Free energy of a spin-1 Heisenberg cluster of seven sites

Quantum spins a, b, c, d, e, f, g of size 1 have H = ΣJ S·S′ = a·f + a·g + b·f + c·f + d·g + e·g + f·g. With ħ and Boltzmann's constant 1, bound F = −T ln Z at T = 1.

Bounds are rounded outwards (lower ones down, upper ones up), and the gaps between them come from the printed numbers.

There are 3⁷ = 2187 states. With X = S(S + 1) = 2, the means mₙ of Hⁿ over them are m₁ = 0, m₂ = ΣJ²XX′/3 = (7×2²)/3 = 28/3 and, with one triangle, afg, m₃ = (2/3)ΣΠ(JX) − ΣJ³XX′/6 = (2/3)(8) − 28/6 = 2/3. Exact integer traces give the next ones as 1928/9, −230/27, 6760, −202706/81.

Adding angular momenta, f·(a + b + c + g) ≥ −5 and g·(a + d + e) ≥ −4, so H ≥ −9. Parallel spins give the ceiling 7.

Z/2187 is the mean over the spectrum of φ(x) = exp(−x), whose derivatives alternate in sign. A Gauss, Radau or Lobatto rule replaces the spectrum by a few weighted nodes with the same first K moments. It fixes none, one or both of those two ends as nodes, and the others are the roots of an orthogonal polynomial. By Hermite's remainder it overestimates Z if it has a node at −9, and otherwise underestimates it.
K = 2: Radau gives (28/271) φ(−9) + (243/271) φ(28/27) ≈ 837.2 + 0.3, so F ≥ −14.421.
   Radau gives (21/25) φ(−4/3) + (4/25) φ(7) ≈ 3.187 + 0.0001, so F ≤ −8.849.
K = 3: Lobatto gives 0.049275 φ(−9) + 0.8439 φ(−58/161) + 0.1068 φ(7) ≈ 399.28 + 1.21 + 0.0001, so F ≥ −13.683.
   Gauss, from the roots of 42x² − 3x − 392, gives 0.5058 φ((3 − √65865)/84) + 0.4942 φ((3 + √65865)/84) ≈ 10.36 + 0.02, so F ≤ −10.030.
K = 4: Radau, from the roots of 9111x² − 16089x − 69026, gives 0.019674 φ(−9) + 0.60926 φ(−2.008) + 0.37107 φ(3.774) ≈ 159.4 + 4.5 + 0.009, so F ≥ −12.790.
   Radau, from the roots of 987x² + 2331x − 6010, gives 0.338488 φ(−3.91646) + 0.6069 φ(1.555) + 0.05458 φ(7) ≈ 16.9997 + 0.1282 + 5×10⁻⁵, so F ≤ −10.530.
K = 5: Lobatto, from the roots of 397185x² + 264899x − 2661018, gives 0.010564 φ(−9) + 0.4501 φ(−2.943) + 0.4986 φ(2.276) + 0.04071 φ(7) ≈ 85.60 + 8.54 + 0.05 + 4×10⁻⁵, so F ≥ −12.236.
   Gauss, from the roots of x³ + 0.23644x² − 22.969x − 2.8734, gives 0.19292 φ(−4.8501) + 0.5940 φ(−0.1250) + 0.2131 φ(4.739) ≈ 24.65 + 0.67 + 0.002, so F ≤ −10.921.
K = 6: Radau, from the roots of x³ − 1.8279x² − 19.324x + 12.767, gives 0.0052544 φ(−9) + 0.2879 φ(−3.925) + 0.5444 φ(0.6357) + 0.1624 φ(5.117) ≈ 42.58 + 14.58 + 0.29 + 0.001, so F ≥ −11.742.
   Radau, from the roots of x³ + 3.200x² − 15.97x − 20.92, gives 0.1247 φ(−5.431) + 0.5250 φ(−1.142) + 0.3241 φ(3.373) + 0.02619 φ(7) ≈ 28.48 + 1.64 + 0.01 + 2×10⁻⁵, so F ≤ −11.095.

Twenty traces took 3 s. Gaps are relative to −T ln 2187 − F, which is 3.59 at the last row's midpoint, and some odd K are skipped.
K | F ≥ | F ≤ | gap
6 | −11.742 | −11.095 | 18%
7 | −11.495 | −11.202 | 8.2%
8 | −11.359 | −11.246 | 3.1%
9 | −11.304 | −11.265 | 1.1%
10 | −11.285 | −11.272 | 0.36%
12 | −11.27623 | −11.27527 | 0.027%
14 | −11.275529 | −11.275477 | 0.0014%
16 | −11.2754911 | −11.2754888 | 6.4×10⁻⁵%
For the lower bound at K = 6, the bond-by-bond floor −14 gives −13.620, and the floor −7.47 from a certified diagonalization gives −11.444.

The susceptibility has χT = tr M²e^(−H/T)/Z, with M = ΣSᶻ. The same rules bound that trace, on the spectrum weighted by M², and it is divided by the opposite bound on Z. The mean of M² over all states is ΣX/3 = 14/3, that of M²H is (2/9)ΣJXX′ = 56/9, and higher powers of H give 1508/27, 1516/9, 120772/81, 1368532/243. With K = 12:
T | F ≥ | F ≤ | χT ≥ | χT ≤
4 | −31.894 | −31.893 | 3.488 | 3.489
2 | −17.505 | −17.504 | 2.900 | 2.901
1 | −11.277 | −11.275 | 2.500 | 2.507
1/2 | −9.05 | −8.94 | 2.03 | 3.27
1/4 | −8.81 | −8.03 | 0.12 | no useful bound